Heisenberg triangular-lattice fragment of five spins with a staggered mode

With Pauli matrices X, Y, Z, and no cut-off on the quanta, whose energy is the unit,
H = h + a†a + gV(a + a†), g = 0.4,
h = X₁ + X₂ + X₃ + X₄ + X₅ + 0.25(X₁X₂ + Y₁Y₂ + Z₁Z₂ + X₂X₃ + Y₂Y₃ + Z₂Z₃ + X₂X₅ + Y₂Y₅ + Z₂Z₅ + X₃X₄ + Y₃Y₄ + Z₃Z₄ + X₃X₅ + Y₃Y₅ + Z₃Z₅ + X₄X₅ + Y₄Y₅ + Z₄Z₅),
V = Z₁ − Z₂ + Z₃ − Z₄ + Z₅.
Enclose the lowest energy E.

Bounds are rounded outwards (lower ones down, upper ones up). Gaps come from the printed numbers.

h has the lowest level −3.741. With |A|² = A†A, dropping |a + gV|² leaves h − 0.16V² ≥ −6.318, where
V² = 5 − 2(Z₁Z₂ − Z₁Z₃ + Z₁Z₄ − Z₁Z₅ + Z₂Z₃ − Z₂Z₄ + Z₂Z₅ + Z₃Z₄ − Z₃Z₅ + Z₄Z₅).
The bound ignores the commutators
C = [h, V] = −2i(Y₁ − Y₂ + Y₃ − Y₄ + Y₅) + i(X₁Y₂ − Y₁X₂ − X₂Y₃ + Y₂X₃ − X₂Y₅ + Y₂X₅ + X₃Y₄ − Y₃X₄ − X₄Y₅ + Y₄X₅),
D = [V, C] = −4(X₁ + X₂ + X₃ + X₄ + X₅) − 4(X₁X₂ + Y₁Y₂ + X₂X₃ + Y₂Y₃ + X₂X₅ + Y₂Y₅ + X₃X₄ + Y₃Y₄ + X₄X₅ + Y₄Y₅),
C†C = 30 + 4X₁ + 12X₂ + 8(X₃ + X₄ + X₅) − 8(Y₁Y₂ + Y₁Y₄ + Y₂Y₃ + Y₂Y₅ + Y₃Y₄ + Y₄Y₅) − 2(Z₁Z₂ − X₁X₃ − X₁X₅ + Z₂Z₃ + Z₂Z₅ + Z₃Z₄ + Z₄Z₅) + 10(Y₁Y₃ + Y₁Y₅) + 4(X₂X₄ + X₃X₅) + 12(Y₂Y₄ + Y₃Y₅) − 4(X₁Y₂Y₃ + Y₁Y₂X₃ − X₁Y₂Y₄ + Y₁X₂Y₄ + X₁Y₂Y₅ + Y₁Y₂X₅ + Y₁X₃Y₄ − Y₁Y₃X₄ − Y₁X₄Y₅ + Y₁Y₄X₅ + X₂Y₃Y₄ + Y₂Y₃X₄ + Y₂X₃Y₅ + Y₂Y₃X₅ + X₂Y₄Y₅ + Y₂X₄Y₅ + X₃Y₄Y₅ + Y₃Y₄X₅) + 8(Y₁X₂Y₃ + Y₁X₂Y₅ + Y₂X₃Y₄ + X₂Y₃Y₅ + Y₂Y₄X₅ + Y₃X₄Y₅) + 2(X₁Y₂X₃Y₄ − X₁Y₂Y₃X₄ − Y₁X₂X₃Y₄ + Y₁X₂Y₃X₄ − X₁Y₂X₄Y₅ + X₁Y₂Y₄X₅ + Y₁X₂X₄Y₅ − Y₁X₂Y₄X₅ − X₂X₃Y₄Y₅ − X₂Y₃Y₄X₅ − Y₂X₃X₄Y₅ − Y₂Y₃X₄X₅) + 4(X₂Y₃X₄Y₅ + Y₂X₃Y₄X₅).

Eigenstates have ⟨[H, Va]⟩ = ⟨(C − V)a − gV²⟩ = 0. Adding cg times this and its adjoint turns the square into |a + g(1 − c)V − gcC|², and leaves h − g²[(1 + c²)V² − c(1 − c)D + c²C†C]. Its lowest level, a lower bound on E for any c, is at least −6.272 at c = 0.03, −6.251 at 0.05, −6.231 at 0.1, −6.263 at 0.15 and −6.351 at 0.2 (near the best of eleven values tried, 10 ms in all). For c = 0.1 the operator is
h − 0.1616V² + 0.0144D − 0.0016C†C.

The adiabatic bound works with the coordinate q = (a + a†)/2 instead. The zero-point energy of an oscillator of frequency κ gives a†a ≥ (1 − κ²)q² − (1 − κ)/2, and what is left can be minimized at each q. The lowest level of h + 0.8qV is concave in q, so it lies above its chords, and its slope is at most 4 in size. At q = 0, ±0.4, …, ±2.4 it is at least −3.741, −4.626, −5.857, −7.202, −8.615, −10.071, −11.557. With κ = 0.05 the worst piece is −2.791 − 3.64q + 0.9975q² − 0.475, at q ≈ 1.825, so E ≥ −6.587. A finer and wider grid gives −6.582 at κ = 0.05, and a coherent state at q = 1.8 gives E ≤ −6.097.

Ritz gives −4.573 with 1 quantum, −5.111 with 2, −5.736 with 4, −6.095 with 8 and −6.1230603 with 16. From below, E ≥ x if every 32×32 pivot Fₙ = h + n − x − (n + 1)g²VFₙ₊₁⁻¹V is positive, where a completed square shows Fₙ ≥ n/2 for large n. With that and Ritz at 32 quanta, E is in [−6.1230625, −6.1230624] (70 ms). Relative to the shift from h's level (≈ 2.38) the gaps are 8.2% (square), 4.5% (commutator) and 19% (adiabatic).

uncertified means | h | V² | D | C†C
lowest level at c = 0 | −3.12 | 19.95 | 11.31 | 21.01
at c = 0.1 | −2.99 | 20.71 | 10.15 | 23.23
Ritz state, with ⟨a†a⟩ ≈ 3.3 | −2.80 | 21.39 | 9.26 | 28.15

As g varies, with the lower bounds on the left:
g | square | commutator (c) | adiabatic (κ) | E | coherent state
0.1 | −3.860 | −3.841 (0.2) | −3.938 (0.7) | [−3.817, −3.816] | −3.740
0.2 | −4.253 | −4.188 (0.2) | −4.389 (0.35) | [−4.097, −4.096] | −3.993
0.3 | −5.023 | −4.927 (0.15) | −5.208 (0.15) | [−4.794, −4.793] | −4.746
0.4 | −6.318 | −6.231 (0.1) | −6.582 (0.05) | [−6.124, −6.123] | −6.097
0.6 | −10.749 | −10.685 (0.05) | −11.116 (0.05) | [−10.630, −10.629] | −10.617
0.8 | −17.483 | −17.425 (0.03) | −17.884 (0) | [−17.388, −17.387] | −17.381